A one-dimensional cluster ABC with contact forces

The real line holds one particle A of mass 3, one particle B of mass 3 and one particle C of mass 5. H = Σpᵢ²/2mᵢ + Σgᵢⱼδ(xᵢ − xⱼ) over three pairs (ħ = 1), where g(AB) = −2, g(AC) = −2 and g(BC) = 1. Is ABC stable, and where is the bottom E of its spectrum?

Decimal bounds, including those on the margin of stability, are rounded outwards (lower ones down, upper ones up). Percentages come from the printed bounds.

A pair of reduced mass μ has the cusp exp(−κ|x|), with κ = −μg: κ(AB) = 2 × 3/2 = 3, κ(AC) = 2 × 15/8 = 15/4 and κ(BC) = −1 × 15/8 = −15/8. So AB is bound at −½ × 3 × 2 = −3 and AC is bound at −½ × 15/4 × 2 = −15/4.

Hall–Post: the internal kinetic energy is the sum of the pairs' relative ones with weights (mᵢ + mⱼ)/11, and each weight divides that pair's energy. Dropping the BC repulsion leaves E ≥ −3/(6/11) − (15/4)/(8/11) = −341/32 ≥ −10.6563.

Barta: E is at least the least Hψ/ψ of any positive ψ. The product ψ of the three cusps cancels every δ, and decays in each gap at the rate a = Σκ of the pairs spanning it. With vᵢ = −∂ᵢ ln ψ/mᵢ, the three orderings up to reflection have
ordering | a | v | Hψ/ψ = −Σ½mv² | probability
ABC | 27/4, 15/8 | −9/4, 13/8, 3/8 | −243/32 − 507/128 − 45/128 = −381/32 | 3/26
ACB | 27/4, 9/8 | −9/4, 9/8, 3/8 | −243/32 − 405/128 − 27/128 = −351/32 | 5/26
BAC | 9/8, 15/8 | −3/8, −1/4, 3/8 | −27/128 − 3/32 − 45/128 = −21/32 | 9/13
The least value, in ABC, proves E ≥ −381/32 ≥ −11.9063. The probabilities go as 1/Πa, and averaging gives E ≤ −63/16 = −3.9375.

The v need not be a gradient. Squaring ∂ᵢ + mᵢvᵢ proves E ≥ −max Σ½mv² whenever the separation speeds of two neighbours, before and after their exchange, add up to at least −2g: 4 for AB, 4 for AC and −2 for BC. The optimum rounds to this, with v reversed and negated in mirror images.
ordering | v | Σ½mv²
ABC | −1.53, 1.35, 0.1 | 6.2701
ACB | −1.67, 0.91, 0.16 | 6.292
BAC | −1.46, −0.34, 1.08 | 6.2868
In ACB, for instance, AC has 2.58 + 1.42 = 4 with CAB and CB has −0.75 − 1.25 = −2 with ABC. Hence E ≥ −6.292.

For an upper bound, let the rate in a gap depend freely on the two groups that it separates: a = 5.9 for A–BC, 2.5 for B–AC and 3.4 for C–AB.
ordering | probability | v | Σ½mv² | contacts Σga
ABC | 0.2119 | −59/30, 5/6, 0.68 | 7.999 | −11.8 + 3.4 = −8.4
ACB | 0.2881 | −59/30, 0.68, 5/6 | 7.999 | −11.8 + 2.5 = −9.3
BAC | 0.5000 | −5/6, −0.3, 0.68 | 2.333 | −5 − 6.8 = −11.8
The unrounded entries give E ≤ −5.1933, and sums of 3, 8 and 24 such functions give −5.3437, −5.4633 and −5.4760 (0.42 s).

Against E ≤ −5.4760, relative gaps are 95% for Hall–Post, 117% for Barta and 15% for the unrounded v, whose bound is −6.2834 (5 ms). Dropping the BC repulsion lowers that to −7.374. Uncertified, the optimum's multipliers (and the trial state) give probability 0.330 (0.451) to BAC, 0.355 (0.316) to ACB and 0.315 (0.233) to ABC, while ⟨δ⟩ is 2.89 (2.61) for AB, 3.56 (3.48) for AC and 0.33 (1.22) for BC.

Thresholds are −15/4 for B + AC, −3 for C + AB and 0 for A + BC. So ABC is stable, by at least 1.7260 and at most 2.5334, against B + AC.